Three electrons on a sphere

Three electrons move on a continuous sphere of radius R = 8 bohr. In units of R and ħ²/mR², and with angular momenta l, H = Σ½lᵢ² + ΣV over three pairs, with V = 8/r along the chord r. E is the lowest level of symmetry ²Pᵉ.

Bounds are rounded outwards (lower ones down, upper ones up). Gaps come from the printed numbers.

Shells l = 0, 1, 2, 3, … have energies 0, 1, 3, 6, … This symmetry first occurs in the configuration sp², and has 1, 2, 1, 1, 4, 1, 3, … multiplets at kinetic energies 2, 5, 6, 9, 10, 12, 15, … So r ≤ 2 gives E ≥ 2 + 3 × 4 = 14.

In Legendre polynomials 1/r = ΣPₖ and r = 4/3 − (4/5)P₁ − (4/21)P₂ − … By exchange symmetry and angular momentum J, that state and the first of some other symmetries have these numbers of pairs.
pair | J | ⟨1/r⟩ = ⟨P₀⟩ + ⟨P₁⟩ + … | ⟨r⟩ | ²Pᵉ | ⁴Pᵉ | ²Sᵉ | ²Dᵉ
sp, antisymmetric | 1 | 1 − 1/3 = 2/3 | 8/5 | 1/2 | 2 | 3/2 | 3/2
sp, symmetric | 1 | 1 + 1/3 = 4/3 | 16/15 | 3/2 | 0 | 1/2 | 1/2
p², antisymmetric | 1 | 1 + 0 − 1/5 = 4/5 | 48/35 | 1 | 1 | 0 | 0
p², symmetric | 0 | 1 + 0 + 2/5 = 7/5 | 44/35 | 0 | 0 | 1 | 0
p², symmetric | 2 | 1 + 0 + 1/25 = 26/25 | 232/175 | 0 | 0 | 0 | 1
For ²Pᵉ, first order is 2 + 8 × (0.3333 + 2.0000 + 0.8000), so E ≤ 27.067. Bazley's V ≥ Π(ΠV⁻¹Π)⁻¹Π, with Π projecting on this configuration, puts 1/⟨r⟩ for ⟨1/r⟩, giving 2 + 8 × (0.3125 + 1.4063 + 0.7292) ≈ 21.584, but the untouched levels start at 5, so only that much is proved.

Projecting V + c on all products under a kinetic cut leaves the others above cut − 3c. For example 1/(V + 8.1) ≈ 0.0682 − 0.0217P₁ − 0.0116P₂ − 0.00711P₃ − … Against Rayleigh–Ritz there, relative to the Coulomb shift 18.4:
cut | multiplets | c | lower | upper | gap | time
10 | 5 | 0 | 10.000 | 20.961 | 60% | 40 ms
17 | 15 | 0 | 17.000 | 20.441 | 19% | 0.12 s
30 | 34 | 3.1 | 20.4289 | 20.4336 | 0.026% | 0.37 s
45 | 72 | 8.1 | 20.4298 | 20.4326 | 0.015% | 3.6 s
At the last cut c = 0 would give 20.4293. Altogether 20.4298 ≤ E ≤ 20.4326. In the trial state's main configurations, the projected (and trial) state has weight 0.526 (0.524) in sp², 0.391 (0.392) in p²d, 0.039 (0.039) in pdf, 0.032 (0.033) in d³ and 0.005 (0.006) in sf², and its pairs average P₁ ≈ −0.212 (−0.213), P₂ ≈ −0.138 (−0.138) and P₃ ≈ 0.026 (0.026).

The same method encloses those other symmetries' lowest levels.
symmetry | first in | first order | lowest level | against E
⁴Pᵉ | sp² | 2 + 8 × (1.3333 + 0.8000) ≈ 19.066 | [18.00228, 18.00291] | 2.42689 to 2.43032 below
²Sᵉ | sp² | 2 + 8 × (1.0000 + 0.6667 + 1.4000) ≈ 26.534 | [20.4971, 20.5056] | 0.0645 to 0.0758 above
²Dᵉ | sp² | 2 + 8 × (1.0000 + 0.6667 + 1.0400) ≈ 23.654 | [18.6316, 18.6334] | 1.7964 to 1.8010 below